Intermediate Hamiltonians for a sum of two powers in two dimensions

In the continuum in two dimensions, H = −∇² + V(r) (ħ = 1, mass ½), with V(r) = r⁴ + 4√r. Bound the lowest level E with |m| = 1 and with |m| = 2, by splitting off a solvable harmonic Hamiltonian H₀ and projecting the rest on N functions. Errors, in brackets, are relative to the kinetic energy.

Bounds are rounded outwards (lower ones down, upper ones up). Errors come from the printed numbers.

Write H = H₀ + W with W > 0. By Cauchy–Schwarz, W ≥ Σ|i⟩(B⁻¹)ᵢⱼ⟨j| for any N functions, where Bᵢⱼ = ⟨i|1/W|j⟩. Bazley takes H₀'s lowest eigenstates, so the levels are bounded below by those of an N×N matrix, but capped at the first level of H₀ that is left out. Ritz's upper bound uses ⟨i|W|j⟩ in place of B⁻¹. Integrals and eigenvalues are enclosed in interval arithmetic, and errors are measured from the middle of a validated node count's interval. The tables give that matrix's lowest eigenvalue, the cap, and the resulting bounds.

For |m| = 1, 9.288333 < E < 9.288334, with a kinetic energy near 3.95, and the next level is between 18.01653 and 18.01654, with a kinetic energy near 9.57. The base potential 2.25r² leaves W = 4√r − 2.25r² + r⁴. H₀'s levels begin 6, 12 and 18, and its first two reduced radial functions are r^(3/2) e^(−3r²/4) and (1 − 3r²/4)r^(3/2) e^(−3r²/4). In the first, ⟨1/W⟩ ≈ 0.321021, whose inverse 3.11506 replaces ⟨W⟩ ≈ 3.76180. For N = 2, with normalized functions, B ≈ [[0.321021, 0.0960114], [0.0960114, 0.211711]] and B⁻¹ ≈ [[3.60387, −1.63436], [−1.63436, 5.46461]].
N | matrix's lowest | cap | lower | Ritz | lower, next level
1 | 9.115 | 12 | 9.11 (4.5%) | 9.77 (12%) | 12.00 (63%)
2 | 9.2776 | 18 | 9.277 (0.29%) | 9.2963 (0.20%) | 17.79 (2.4%)
3 | 9.2780 | 24 | 9.278 (0.26%) | 9.2933 (0.13%) | 17.84 (1.8%)
4 | 9.28442 | 30 | 9.2844 (0.10%) | 9.2895 (0.030%) | 17.995 (0.23%)
6 | 9.28548 | 42 | 9.2854 (0.074%) | 9.28862 (0.0073%) | 18.0090 (0.079%)

Lowering the base to 2.25r² − 9 makes W more nearly constant, but lowers the caps. In its lowest state, ⟨1/W⟩ ≈ 0.0803643, whose inverse 12.4433 replaces ⟨W⟩ ≈ 12.7618. For N = 2, with normalized functions, B ≈ [[0.080364265, 0.0099088892], [0.0099088892, 0.063454298]] and B⁻¹ ≈ [[12.687632, −1.9812738], [−1.9812738, 16.068765]].
N | matrix's lowest | cap | lower | Ritz | lower, next level
1 | 9.443 | 3 | 3.00 (159%) | 9.77 (12%) | 3.0 (157%)
2 | 9.28636 | 9 | 9.00 (7.3%) | 9.2963 (0.20%) | 9.00 (94%)
3 | 9.28635 | 15 | 9.2863 (0.051%) | 9.2933 (0.13%) | 15.00 (32%)
4 | 9.287539 | 21 | 9.28753 (0.020%) | 9.2895 (0.030%) | 18.0118 (0.049%)
6 | 9.287787 | 33 | 9.28778 (0.014%) | 9.28862 (0.0073%) | 18.0145 (0.021%)
The cap sets the lower bound on E at N = 1 and 2.
The lowered base gives the better lower bound on E at N = 3, 4 and 6.

For |m| = 2, 13.2152001 < E < 13.2152002, with a kinetic energy near 6.33, and the next level is between 22.78627 and 22.78628, with a kinetic energy near 12.6. The base potential 4r² leaves W = 4√r − 4r² + r⁴. H₀'s levels begin 12, 20 and 28, and its first two reduced radial functions are r^(5/2) e^(−r²) and (1 − 2r²/3)r^(5/2) e^(−r²). In the first, ⟨1/W⟩ ≈ 1.005652, whose inverse 0.994380 replaces ⟨W⟩ ≈ 1.28732. For N = 2, with normalized functions, B ≈ [[1.005652, 0.04727958], [0.04727958, 0.5233865]] and B⁻¹ ≈ [[0.998621, −0.0902094], [−0.0902094, 1.91878]].
N | matrix's lowest | cap | lower | Ritz | lower, next level
1 | 12.994 | 20 | 12.99 (3.6%) | 13.288 (1.2%) | 20.0 (22%)
2 | 12.998 | 28 | 12.99 (3.6%) | 13.251 (0.57%) | 21.91 (7.0%)
3 | 13.2038 | 36 | 13.203 (0.19%) | 13.2192 (0.063%) | 22.43 (2.8%)
4 | 13.20955 | 44 | 13.2095 (0.090%) | 13.21556 (0.0057%) | 22.64 (1.2%)
6 | 13.214881 | 60 | 13.21488 (0.0051%) | 13.215240 (0.00063%) | 22.7771 (0.073%)

Lowering the base to 4r² − 12 makes W more nearly constant, but lowers the caps. In its lowest state, ⟨1/W⟩ ≈ 0.07567456, whose inverse 13.214481 replaces ⟨W⟩ ≈ 13.2873. For N = 2, with normalized functions, B ≈ [[0.07567456, 0.002250810], [0.002250810, 0.06665460]] and B⁻¹ ≈ [[13.22777, −0.4466787], [−0.4466787, 15.01780]].
N | matrix's lowest | cap | lower | Ritz | lower, next level
1 | 13.214481 | 8 | 8.00 (82%) | 13.288 (1.2%) | 8.0 (117%)
2 | 13.20743 | 16 | 13.2074 (0.12%) | 13.251 (0.57%) | 16.0 (54%)
3 | 13.21331 | 24 | 13.2133 (0.030%) | 13.2192 (0.063%) | 22.769 (0.14%)
4 | 13.214646 | 32 | 13.21464 (0.0088%) | 13.21556 (0.0057%) | 22.770 (0.13%)
6 | 13.2151476 | 48 | 13.215147 (0.00084%) | 13.215240 (0.00063%) | 22.7851 (0.0093%)
The cap sets the lower bound on E at N = 1.
The lowered base gives the better lower bound on E at N = 2, 3, 4 and 6.